The fourth electron miniband of a nonpolar GaN/AlGaN superlattice with eight layers in 7.2 nm

At zero in-plane momentum, an electron's envelope u(z) has H = −(d/dz) p (d/dz) + V, with p = (38.1/m) meV nm² for a relative mass m. These model layers repeat without end:

layer | material | d (nm) | V (meV) | m
1 | Al0.5Ga0.5N | 1 | 850 | 0.26
2 | GaN | 1 | 0 | 0.2
3 | Al0.1Ga0.9N | 0.8 | 160 | 0.21
4 | Al0.25Ga0.75N | 0.5 | 400 | 0.23
5 | GaN | 1.2 | 0 | 0.2
6 | Al0.1Ga0.9N | 1 | 160 | 0.21
7 | Al0.25Ga0.75N | 0.5 | 400 | 0.23
8 | GaN | 1.2 | 0 | 0.2

Enclose miniband 4 for all Bloch vectors, in meV.

All bounds are rounded outwards (lower ones down, upper ones up). Widths, gaps and percentages come from the printed bounds.

A free (Neumann) cut lets u jump, so it can only lower the levels. A hard (Dirichlet) one forces u = 0, and can only raise them. Neither leaves any dependence on the Bloch vector. Cutting all eight interfaces leaves boxes with levels V + p(jπ/d)², from j = 0 if free and j = 1 if hard. Here p ≈ 146.54, 190.50, 181.43, 165.652, 190.50, 181.43, 165.652, 190.50 and pπ²/d² ≈ 1446.3, 1880.2, 2797.9, 6539.7, 1305.7, 1790.6, 6539.7, 1305.7. Rounded outwards, the free levels start 0, 0, 0, 160, 160 and the hard ones 1306, 1306, 1881, 1951, 2297.

Cutting through the middles of layers 1, 4 and 7 leaves three wells.

between layers | lowest free levels ≥ | lowest hard levels ≤
1 and 4 | 192.3, 654.8 | 343.1, 1255.4
4 and 7 | 115.5, 450.1, 1181.1 | 307.6, 1070.2, 2287.7
7 and 1 | 186.1, 951.0 | 510.8, 2045.2

Sorted, these put miniband 4 in [450.1, 1070.2] and miniband 5 above 654.8, which doesn't separate them.

Each level is certified by a count. A layer's solution with end values u and w gives ⟨H − E⟩ = a(u² + w²) − 2buw, where q = √(|E − V|/p), a = pq cot qd and b = pq/sin qd (hyperbolic if E < V). Adding these forms gives an exact Schur complement, a cyclic matrix in which neighbouring interfaces couple by −b (the last by +b if u is antiperiodic). So the levels below E number Σ ⌊qd/π⌋, over layers with E > V, plus that matrix's negative pivots (Wittrick–Williams).

By Floquet theory the bottom of miniband 4 is the fourth antiperiodic level. At E = 623.9, with p and q unrounded in the later columns:

layer | E − V | q | qd | a | b
1 | −226.1 | 1.2422 | 1.242 | 215.1398 | 114.6857
2 | 623.9 | 1.8097 | 1.810 | −83.9709 | 354.8296
3 | 463.9 | 1.5990 | 1.279 | 87.0675 | 302.8951
4 | 223.9 | 1.1626 | 0.581 | 293.1190 | 350.7254
5 | 623.9 | 1.8097 | 2.172 | −236.2924 | 417.9558
6 | 463.9 | 1.5990 | 1.599 | −8.1960 | 290.2273
7 | 223.9 | 1.1626 | 0.581 | 293.1190 | 350.7254
8 | 623.9 | 1.8097 | 2.172 | −236.2924 | 417.9558

From the interface before layer 1, the diagonal is −21.1526, 131.1689, 3.0966, 380.1865, 56.8266, −244.4884, 284.9230, 56.8266 and the corner entry 417.9558. These rounded entries have pivots −21.2, 753, −164, 939, −74.1, 2112, 245, 0.85, of the same signs as the exact ones, so the count is 0 + 3 = 3 and the bottom is above 623.9.

The top of miniband 4 is the fourth periodic level. At E = 689.1:

layer | E − V | q | qd | a | b
1 | −160.9 | 1.0479 | 1.048 | 196.6158 | 122.7995
2 | 689.1 | 1.9019 | 1.902 | −124.5601 | 383.1302
3 | 529.1 | 1.7077 | 1.366 | 64.2978 | 316.4302
4 | 289.1 | 1.3211 | 0.661 | 281.6586 | 356.6814
5 | 689.1 | 1.9019 | 2.282 | −312.3774 | 478.3861
6 | 529.1 | 1.7077 | 1.708 | −42.6892 | 312.7559
7 | 289.1 | 1.3211 | 0.661 | 281.6586 | 356.6814
8 | 689.1 | 1.9019 | 2.282 | −312.3774 | 478.3861

From the interface before layer 1, the diagonal is −115.7616, 72.0557, −60.2623, 345.9564, −30.7188, −355.0666, 238.9694, −30.7188 and the corner entry −478.3861. These rounded entries have pivots −116, 202, −786, 473, −299, 409, −0.12, 1289, of the same signs as the exact ones, so the count is 0 + 4 = 4 and the top is below 689.1.

Bisecting on the same count gives the levels for each choice of cut:

cut at | bottom ≥ | top ≤ | excess over the last row's width | time
every interface | 160 | 1951 | 2648% | –
every barrier | 450.1 | 1070.2 | 852% | 0.3 s
middle of layer 1 only | 623.90 | 689.11 | 0.061% | 73 ms on average
middle of layer 2 only | 432 | 833 | 515% | –
middle of layer 3 only | 505 | 704 | 205% | –
middle of layer 4 only | 617 | 818 | 208% | –
middle of layer 5 only | 385 | 755 | 468% | –
middle of layer 6 only | 596 | 864 | 311% | –
middle of layer 7 only | 523 | 724 | 208% | –
middle of layer 8 only | 378 | 878 | 667% | –
no cut | 623.91 | 689.08 | – | 54 ms

The free cut in layer 7 loses about 101 at the bottom. Adding γu² just after it and subtracting γu² just before it changes nothing in the uncut crystal, but makes the bound 600.78 at γ = −190, 623.90 at γ = −370 and 564.07 at γ = −750 meV nm. These γ are chosen from the uncut crystal's edge state, as about half, once and twice its p(du/dz)/u ≈ −373 there.

With no cut, the bottom is also at most 623.92 and the top at least 689.07, so the width lies in [65.15, 65.17]. Miniband 3 ends in [366.85, 366.86], so the gap below lies in [257.05, 257.07]. Miniband 5 starts in [881.22, 881.23], so the gap above lies in [192.14, 192.16].